N–H stretches of (fluoromethyl)amine with 3 quanta

In (fluoromethyl)amine (SMILES NCF), with the dihedral F–C–N–(lone pair) near 180°, take 2 N–H bonds that share their N atom, namely those of the NH₂ group, and no other motion. With Δrᵢ a bond's extension and Morse parameters a = 2.15 Å⁻¹, let xᵢ = aᵢΔrᵢ ∈ ℝ, pᵢ = −i∂/∂xᵢ and yᵢ = 1 − exp(−xᵢ). Masses, angles and B3LYP/def2-SVP force constants, rounded, give in cm⁻¹

H = 82.9(p₁² + p₂²) − 3.53p₁p₂ + 38500(y₁² + y₂²) − 90y₁y₂.

With eigenvalues E₀ ≤ E₁ ≤ … counted by multiplicity, enclose the cluster E₆ to E₉, in which the bonds share 3 quanta. All claims are about this model, not about experiment.

Bounds, including derived ones and the highest Ritz value, are rounded outwards (lower ones down, upper ones up), and the fraction paid for each cross term is rounded up. Percentages come from the printed numbers.

Uncoupled, the Morse levels are 3573.038(v + ½) − 82.9(v + ½)². In products of those states the cluster's diagonal energies are 13255.6 for |30⟩, |03⟩; 13586.8 for |21⟩, |12⟩. Moving one quantum gives elements such as ⟨30|H|21⟩ = −59.8 and ⟨21|H|12⟩ = −69.2; for harmonic bonds 1 and 2 with a single quantum it would be −1.765·21.55 − 45/21.55 = −40.1, where 21.55 is √(38500/82.9). The eigenvalues of this block are the usual local-mode estimate, and are not bounds.

To count levels, pay for each cross term out of its two squares (2|ab| ≤ a² + b²). That leaves 0.978 of the pᵢ² terms and 0.998 of the yᵢ² terms, so H is at least a sum of Morse oscillators with levels 3529.981(v + ½) − 81.0762(v + ½)². It gives E₆ ≥ 13106.4, which is 134 too low. But it has just 10 states with at most 3 quanta, and the lowest of the others, |04⟩, proves E₁₀ ≥ 15987.8.

That is 2324 above the highest Ritz value in those 10 products, 13664.26, so Temple's inequality, with that Ritz vector's variance, gives E₉ ≥ 13661.54. For the other levels it would divide by spacings inside the cluster. Lehmann's method needs only the outer gap: if (H − λ)(H − 15987.8) is negative on a j-dimensional space, then E_(10−j) > λ. The table gives the distance between Lehmann's and Ritz's bounds before rounding (but with their floating-point margins), for three levels and for the widest in the cluster, which is also given relative to the cluster's spread of 423.

quanta in the basis | functions | E₀ | E₆ | E₉ | widest | widest/spread | time
≤ 3 | 10 | 0.00080 | 1.7 | 2.7 | 3.1 | 0.73% | 20 ms
≤ 5 | 21 | 9.8×10⁻⁶ | 0.31 | 0.19 | 0.54 | 0.13% | 20 ms
≤ 7 | 36 | 3.8×10⁻⁷ | 0.0097 | 0.0044 | 0.012 | 0.0028% | 30 ms
≤ 9 | 55 | 1.6×10⁻⁷ | 0.00041 | 0.00019 | 0.00042 | 9.9×10⁻⁵% | 50 ms

The best enclosures are 3531.36415 ≤ E₀ ≤ 3531.36416 and the following. The last column is the Ritz state's weight on products with all quanta in one bond, uncertified.

level | enclosure | block's eigenvalue | which is | weight
E₆ | [13240.6233, 13240.6239] | 13241.210 | too high | 0.95
E₇ | [13247.0738, 13247.0742] | 13247.757 | too high | 0.98
E₈ | [13530.8701, 13530.8706] | 13531.792 | too high | 0.05
E₉ | [13663.1627, 13663.1630] | 13663.917 | too high | 0.02

The same calculation encloses the lower clusters. The lowest 2 levels of a cluster span [74.689, 74.690] with 1 quantum, [30.027, 30.028] with 2 and [6.4499, 6.4509] with 3. So for these N–H bonds the span provably shrinks from 1 to 3 quanta.

Gaps and ratios use the printed bounds unless stated. Intermediate decimals and uncertified values are each rounded from full precision.